Blume–Emery–Griffiths model on the triangular lattice, with J₁, J₃, K₁ and D

The infinite triangular lattice consists of the integer points (x, y), with metric R² = x² + xy + y². Each site has a spin S = 0 or ±1, and H = Σ J SᵢSⱼ + Σ K Sᵢ²Sⱼ² + Σ D Sᵢ², counting each pair once, with couplings labelled by symmetry class.

class | R² | example | pairs per site
1 | 1 | (0,0) to (1,0) | 3
3 | 4 | (0,0) to (2,0) | 3

Bound the ground-state energy per site, E₀, for (J₁, J₃, K₁, D) = (6, −2, 1, −2), (3, 1, 3, −2), (4, 1, −1, 1), (3, −1, 2, 2), (2, 1, 2, 2) and (−6, 1, 2, −1).

With spatial averages Q = ⟨S²⟩, C = ⟨SᵢSⱼ⟩ and X = ⟨Sᵢ²Sⱼ²⟩, the energy per site is E = 3J₁C₁ + 3J₃C₃ + 3K₁X₁ + DQ. An inequality that holds in every state of a small cluster can be averaged over all the cluster's symmetry images. That makes it a linear constraint on these moments in any configuration, periodic or not. Below, a, b, c, … are the values on a cluster's sites, in order, and brackets give the classes of their pairs. Each step adds a constraint that the last optimum violates, and minimizes E again. The steps were picked from a wider search, with the final certificate known.

For (6, −2, 1, −2), E = −2Q + 18C₁ − 6C₃ + 3X₁. Term by term, E ≥ −26 at the moments (Q, C₁, C₃, X₁) = (1, −1, 1, 0).
On the pair a (0,0), b (1,0) [in class 1], ab + a²b² ≥ 0 in all 3² states, so L₁ = C₁ + X₁ ≥ 0. It was −1 at the last optimum; now linear programming gives E ≥ −23 at (1, −1, 1, 1).
On the equilateral triangle a (0,0), b (1,0), c (0,1) [all pairs in class 1], 2a² + 2b² + 2c² + 3ab + 3ac + 3bc − a²b² − a²c² − b²c² ≥ 0 in all 3³ states, so L₂ = 2Q + 3C₁ − X₁ ≥ 0. It was −2; now E ≥ −31/2 at (1, −1/2, 1, 1/2).
On the sites of L₁, −a² − b² + a²b² ≥ −1 in all 3² states, so L₃ = 1 − 2Q + X₁ ≥ 0. It was −1/2; now E ≥ −37/3 at (2/3, −1/3, 1, 1/3).
On (0,0), (2,0) [in class 3], the integer N = a−b has ⟨N⟩ = 0 and ⟨N²⟩ = 2Q − 2C₃, so N(N−1) ≥ 0 gives L₄ = Q − C₃ ≥ 0. It was −1/3; now E ≥ −11 at (1, −1/3, 1, 1).
The certificate is E + 11 = 6L₂ + 9L₃ + 4L₄ + 2(1 − C₃), in which no term is negative. From above, a search of periodic cells suggests S = −1 where y ≡ 0 mod 2; otherwise S = +1 (2-site cell). Per cell SᵢSⱼ sums to −2 over 6 and 6 over 6 pairs, which matches the optimum, so E₀ = −11.
Relative to the ordering energy (a uniformly random configuration’s energy minus this one’s), 11, the gap went 136%, 109%, 41%, 12%, 0, and dropping one constraint reopens it to 109% (L₂), 41% (L₃) or 12% (L₄). For general couplings the multipliers are J₁ on L₂, J₁ + 3K₁ on L₃, 6K₁ + D on L₄ and −3J₃ − 6K₁ − D on (1 − C₃). Varying K₁ alone, the proof holds for 1/3 ≤ K₁ ≤ 4/3.

For (3, 1, 3, −2), E = −2Q + 9C₁ + 3C₃ + 9X₁. With L₁ to L₄, E ≥ −13/3 at (2/3, −1/3, −1, 1/3).
On (0,0), (2,0), (0,2) [all pairs in class 3], a² + b² + c² + 2ab + 2ac + 2bc ≥ 0 in all 3³ states, so L₅ = Q + 2C₃ ≥ 0. It was −4/3; now E ≥ −7/3 at (2/3, −1/3, −1/3, 1/3).
The certificate is E + 7/3 = (29/4)L₁ + (7/12)L₂ + (7/3)L₃ + (3/2)L₅. Take S = −1 where x − y ≡ 0 mod 3; S = +1 for 1; otherwise S = 0 (3-site √3×√3 cell). Per cell SᵢSⱼ sums to −3 over 9 and −3 over 9 pairs, which matches the optimum, so E₀ = −7/3.
Relative to the ordering energy, 8/3 + 7/3 = 5, the gap went 40%, 0, and dropping one constraint reopens it to 48% (L₁), 23% (L₂), 23% (L₃) or 40% (L₅). The simpler choice of S = 0 everywhere has moments (0, 0, 0, 0), so the certificate's nonzero term is L₃ = 1, and it lies (7/3)·1 = 7/3 above the lower bound.

For (4, 1, −1, 1), E = Q + 12C₁ + 3C₃ − 3X₁. With L₁ to L₅, E ≥ −15/2 at (1, −1/3, −1/2, 1).
On the sites of L₅, ab + ac + bc ≥ −1 in all 3³ states, so L₆ = 1 + 3C₃ ≥ 0. It was −1/2; now E ≥ −7 at (1, −1/3, −1/3, 1).
The certificate is E + 7 = 4L₂ + L₃ + L₆ + 5(1 − Q). Take S = +1 where x − y ≡ 0 mod 3; otherwise S = −1 (3-site √3×√3 cell). Per cell SᵢSⱼ sums to −3 over 9 and −3 over 9 pairs, which matches the optimum, so E₀ = −7.
Relative to the ordering energy, −2/3 + 7 = 19/3, the gap went 7.9%, 0, and dropping one constraint reopens it to 132% (L₂), 7.9% (L₃) or 7.9% (L₆). In this structure (0,2) and its periodic copies can each change at no cost, and no two share a term, so the residual entropy is at least (1/3) ln 2 per site.

For (3, −1, 2, 2), E = 2Q + 9C₁ − 3C₃ + 6X₁. With L₁ to L₆, E ≥ −5/3 at (2/3, −1/3, 2/3, 1/3).
On a (0,0), b (1,0), c (2,0), d (0,1), e (1,1), add these lines, whose means follow the arrows:
  4(a² + b² + c²) → 12Q
  4(ad + bd + be + ce) + 3(ab + bc) + 2de → 24C₁
  −4ac → −4C₃
  2d²e² − (a²b² + b²c²) → 0, in class 1
Over 3⁵ states the least sum is 0, so L₇ = 3Q + 6C₁ − C₃ ≥ 0. It was −2/3; now E ≥ −6/5 at (3/5, −1/5, 3/5, 1/5).
On the sites of L₂, −a² − b² − c² + a²b² + a²c² + b²c² ≥ −1 in all 3³ states, so L₈ = 1 − 3Q + 3X₁ ≥ 0. It was −1/5; now E ≥ −1 at (1/2, −1/6, 1/2, 1/6).
The certificate is E + 1 = 3L₁ + 2L₄ + L₇ + L₈. Take S = −1 at (0,0); S = +1 at (0,1); otherwise S = 0, with periods (2,0), (0,2) (4-site 2×2 cell). Per cell SᵢSⱼ sums to −2 over 12 and 6 over 12 pairs, which matches the optimum, so E₀ = −1.
Relative to the ordering energy, 4 + 1 = 5, the gap went 13%, 4.0%, 0, and dropping one constraint reopens it to 6.7% (L₁), 27% (L₄), 13% (L₇) or 4.0% (L₈). As C₃ = 1/2 + (3/2)L₁ − (3/4)L₄ − (1/4)L₇ − (1/2)L₈, any configuration within ε of E₀ has 1/2 − (1/2)ε ≤ C₃ ≤ 1/2 + (1/2)ε.

For (2, 1, 2, 2), E = 2Q + 6C₁ + 3C₃ + 6X₁. With L₁ to L₈, E ≥ 0 at (0, 0, 0, 0).
The certificate is E = (36/7)L₁ + (11/7)L₅ + (1/7)L₇ + (6/7)X₁. Take S = 0 everywhere. Per cell SᵢSⱼ sums to 0 over 3 and 0 over 3 pairs, which matches the optimum, so E₀ = 0.
Relative to the ordering energy, 4, dropping one constraint reopens the gap to 25% (L₁) or 25% (L₅). Dropping just L₇ costs nothing. For general couplings the multipliers are (21J₁ + 18J₃ − 12D)/7 on L₁, (9J₃ + D)/7 on L₅, (2D − 3J₃)/7 on L₇ and (21K₁ + 12D − 21J₁ − 18J₃)/7 on X₁. Varying D alone, the proof holds for 3/2 ≤ D ≤ 5. Below 3/2 the structure is beaten by S = −1 where x − y ≡ 0 mod 3; S = +1 for 1; otherwise S = 0 (3-site √3×√3 cell), with moments (2/3, −1/3, −1/3, 1/3).

For (−6, 1, 2, −1), E = −Q − 18C₁ + 3C₃ + 6X₁. With L₁ to L₈, E ≥ −113/6 at (1/3, 1, −1/6, 0).
On the sites of L₁, −ab + a²b² ≥ 0 in all 3² states, so L₉ = −C₁ + X₁ ≥ 0. It was −1; now E ≥ −14 at (1, 1, −1/3, 1).
On (0,0), (1,0), (2,0) [ab, bc in class 1; ac in 3], (2b−a−c)(2b−a−c−1) ≥ 0 gives L₁₀ = 3Q − 4C₁ + C₃ ≥ 0. It was −4/3; now E ≥ −10 at (1, 1, 1, 1).
The certificate is E + 10 = 6L₉ + 3L₁₀ + 10(1 − Q). Take S = +1 everywhere. Per cell SᵢSⱼ sums to 3 over 3 and 3 over 3 pairs, which matches the optimum, so E₀ = −10.
Relative to the ordering energy, 2 + 10 = 12, the gap went 74%, 33%, 0, and dropping one constraint reopens it to 33% (L₁₀). Dropping just L₉ costs nothing. For general couplings the multipliers are 3K₁ on L₉, 3J₃ on L₁₀, 9J₃ − D on (1 − Q) and −3J₁ − 12J₃ − 3K₁ on (1 − C₁). Varying D alone, the proof holds for D ≤ 9. Above 9 the structure is beaten by S = 0 everywhere, with moments (0, 0, 0, 0).

The searches whose results were kept took 0.4 s.